The head of the 3 ← 0 band of ¹³⁸Ba³⁵Cl⁺

For the ¹Σ⁺ state of ¹³⁸Ba³⁵Cl⁺, let ρ = r/(2.602 Å) > 0 be the scaled bond length and z = 1 − 1/ρ. At rotational quantum number J, in cm⁻¹,

H_J = 0.08926(−d²/dρ² + J(J + 1)/ρ²) + V, V = 306900z² − 322000z³ − 370000z⁴ − 154000z⁵ + 16000000z⁶.

The constant B = 0.08926 belongs to the reduced mass 27.895 u. V was fitted to CCSD(T)/def2-TZVPP energies from 2.35 to 2.95 Å (rms error 1 cm⁻¹ about its unrounded minimum) and made to keep a single well outside that range; the rounded numbers define H_J.

Its eigenvalues are E(v, J), v = 0, 1, …. The R branch has lines R(J) = E(3, J + 1) − E(0, J). Find a J at which they stop rising and turn back, and prove it. All claims are about this model, not about experiment.

Bounds, including derived ones, are rounded outwards (lower ones down, upper ones up). Widths come from the rounded bounds, not all of which are printed.

An uncertified grid solution has rotational constants B₀ = 0.0891118 and B₃ = 0.0882182. With m = J + 1 the lines are then near 982.58 + 0.17733m − 0.0008936m², highest at J ≈ 98.2. The centrifugal term −4Dm³, with D = 0.08926²/306900 = 2.60×10⁻⁸, moves this to 96.6, and the grid's own lines peak at J = 96. A proof needs opposite signs for

R(96) − R(95) = E(3, 97) − E(3, 96) − E(0, 96) + E(0, 95),
R(97) − R(96) = E(3, 98) − E(3, 97) − E(0, 97) + E(0, 96).

Upper bounds alone decide neither. Sharp lower bounds up to v = 3 need a rough one on v = 4. Sturm's theorem gives V ≥ 254000(z − 0.0008)² − 1 on z < 1. This Kratzer potential has the exact levels 254000·0.9992²·(1 − g/n²) − 1, with g = 254000/0.08926 = 2845619.54 and n = v + ½ + √(g + (J + ½)²). Hence E(4, 95) ≥ 2150.3 (n = 1694.097523), E(4, 96) ≥ 2167.1 (n = 1694.154340), E(4, 97) ≥ 2184.2 (n = 1694.211747) and E(4, 98) ≥ 2201.4 (n = 1694.269744).

At J = 97, the 4 functions ρ^(1837.3 + k) exp(−1825ρ), k = 0, 1, 2, 3, have Ritz values θ = 1010.02346, 1336.50062, 1661.25939, 1984.35559, rounded up. The residuals (H − θᵢ)φᵢ of the Ritz vectors have the Gram matrix

G ≈ [0.7809214, −6.227087, 0.05088223, 1.127426; −6.227087, 50.30129, −8.380789, −1.641720; 0.05088223, −8.380789, 126.8447, −22.30212; 1.127426, −1.641720, −22.30212, 249.2138].

The distances to 2184.2 are d = 1174.177, 847.6994, 522.9406, 199.8444. Lehmann's lower bounds are the eigenvalues of the matrix form of Temple's formula,

θᵢδᵢⱼ − Gᵢⱼ/√(dᵢdⱼ) ≈ [1010.02279, 0.00624, −0.00006, −0.00233; 0.00624, 1336.44128, 0.01259, 0.00399; −0.00006, 0.01259, 1661.01682, 0.06899; −0.00233, 0.00399, 0.06899, 1983.10855],

namely E(0, 97) ≥ 1010.02279, E(1, 97) ≥ 1336.44127, E(2, 97) ≥ 1661.01681 and E(3, 97) ≥ 1983.10856.

The table's first two rows take their upper bounds from ρ^1837.3 to ρ^1840.3, times exp(−1825ρ), and each later row adds one power at either end. Widths of enclosures are relative to 2B = 0.17852, the spacing of lines near the band's origin. Bounds that are not printed are kept to 7 decimals. Lehmann's times leave out optimizing the Kratzer potential and the exponents.

lower bounds | width of E(0, 97) | width of E(3, 97) | R(96) − R(95) | R(97) − R(96) | time
Kratzer | 9610% | 54400% | [−115, 115] | [−115, 115] | 200 ms
Lehmann, 4 functions | 0.38% | 699% | [−1.3, 1.3] | [−1.3, 1.3] | 20 ms
Lehmann, 6 functions | 0.0013% | 690% | [−1.3, 1.3] | [−1.3, 1.3] | 20 ms
Lehmann, 8 functions | 5.6×10⁻⁵% | 0.56% | [0.0003, 0.0024] | [−0.0016, 0.0006] | 40 ms
Lehmann, 10 functions | 5.6×10⁻⁵% | 0.013% | [0.001344, 0.001388] | [−0.000525, −0.000477] | 40 ms
Lehmann, 12 functions | 5.6×10⁻⁵% | 0.00022% | [0.0013662, 0.0013672] | [−0.0005005, −0.0004995] | 50 ms

Both signs are first decided with 10 functions. The last row gives

J | E(0, J) | E(3, J + 1) | R(J)
95 | [975.8126736, 975.8126737] | [1967.0794831, 1967.0794835] | [991.2668094, 991.2668099]
96 | [992.8301088, 992.8301089] | [1984.0982850, 1984.0982854] | [991.2681761, 991.2681766]
97 | [1010.0228610, 1010.0228611] | [2001.2905372, 2001.2905376] | [991.2676761, 991.2676766]

So the R branch of ¹³⁸Ba³⁵Cl⁺ turns back at J = 96, about 8.69 cm⁻¹ above the band's origin. The rigid estimate 98.2 is 2 lines too late, and the corrected one, 96.6, is 1 line too late.

Gaps and ratios use the printed bounds unless stated. Intermediate decimals and uncertified values are each rounded from full precision, but the formula for the lines and both estimates of J use the printed constants.